A waveguide of width 4 with one bulge

x | 0 | 2 | 8 | 10 | 14 | 17 | 20 | 21 | 23 | 25
ceiling | 4 | 4 | 3 | 3 | 4 | 5 | 2 | 3 | 5 | 6
floor | 0 | 1 | 1 | −1 | 0 | 0 | 0 | 1 | 2 | 2

Two hard walls run straight between these heights, and level beyond them. Bound the eigenvalues λₙ of −∇² below the continuum.

Bounds are rounded outwards (lower ones down, upper ones up).

The continuum's edge is π²/16 = 0.6168503. A cross-section of width w costs at least V = π²/w², so the lowest level of −f″ + Vf is a lower bound. Trial states f(x) times the local transverse ground state instead see W = V + (π²(a² + ab + b²)/3 + (a − b)²/4)/w², where a and b are the floor's and ceiling's slopes. So every level of −f″ + Wf is an upper bound (Born–Huang).

x | w | a, b | Ww²
0 to 2 | 4 to 3 | 1/2, 0 | 13π²/12 + 1/16 = 10.75
2 to 8 | 3 to 2 | 0, −1/6 | 109π²/108 + 1/144 = 9.968
8 to 10 | 2 to 4 | −1, 0 | 4π²/3 + 1/4 = 13.41
10 to 14 | 4 | 1/4, 1/4 | 17π²/16 = 10.49
14 to 17 | 4 to 5 | 0, 1/3 | 28π²/27 + 1/36 = 10.26
17 to 20 | 5 to 2 | 0, −1 | 4π²/3 + 1/4 = 13.41
20 to 21 | 2 | 1, 1 | 2π² = 19.74
21 to 23 | 2 to 3 | 1/2, 1 | 19π²/12 + 1/16 = 15.69
23 to 25 | 3 to 4 | 0, 1/2 | 13π²/12 + 1/16 = 10.75

At the energy edge − κ², the solution that decays on the left starts with f′/f = κ. By Sturm, a level lies lower exactly if f has a node or ends with f′/f < −κ. In unit steps, integrate with each step's least V at κ = 0.2, and with its largest W at κ = 0. The integration carries unrounded values.

to x | w there | least V | f′/f | largest W | f′/f
1 | 7/2 | 0.617 | 0.200 | 0.878 | 0.240
2 | 3 | 0.806 | 0.348 | 1.195 | 0.605
3 | 17/6 | 1.097 | 0.611 | 1.242 | 0.748
4 | 8/3 | 1.229 | 0.764 | 1.402 | 0.861
5 | 5/2 | 1.388 | 0.877 | 1.595 | 0.970
6 | 7/3 | 1.579 | 0.983 | 1.831 | 1.086
7 | 13/6 | 1.813 | 1.097 | 2.123 | 1.215
8 | 2 | 2.102 | 1.223 | 2.492 | 1.359
9 | 3 | 1.097 | 0.815 | 3.352 | 1.642
10 | 4 | 0.617 | 0.473 | 1.490 | 1.017
11 | 4 | 0.617 | 0.350 | 0.655 | 0.526
12 | 4 | 0.617 | 0.289 | 0.655 | 0.371
13 | 4 | 0.617 | 0.256 | 0.655 | 0.300
14 | 4 | 0.617 | 0.236 | 0.655 | 0.261
15 | 13/3 | 0.526 | 0.148 | 0.641 | 0.226
16 | 14/3 | 0.453 | 0.017 | 0.547 | 0.125
17 | 5 | 0.395 | −0.174 | 0.471 | −0.024
18 | 4 | 0.395 | −0.452 | 0.838 | 0.186
19 | 3 | 0.617 | −0.746 | 1.490 | 0.760
20 | 2 | 1.097 | −0.834 | 3.352 | 1.610
21 | 2 | 2.467 | 0.805 | 4.935 | 2.070
22 | 5/2 | 1.579 | 0.972 | 3.922 | 1.824
23 | 3 | 1.097 | 0.773 | 2.510 | 1.401
24 | 7/2 | 0.806 | 0.574 | 1.195 | 0.866
25 | 4 | 0.617 | 0.391 | 0.878 | 0.615

The first ends above −0.2 with no node, so no level is below 0.5768. The second fails to show binding. These and finer steps give these levels, where with V only the first is a bound:

step | levels with V | with W
1 | 0.5794 | unbound
1/4 | 0.61030 | unbound
1/32 | unbound | unbound

Neumann cuts at x = 0 and 25 leave level 1 at or above 0.6583, so no level lies below the edge.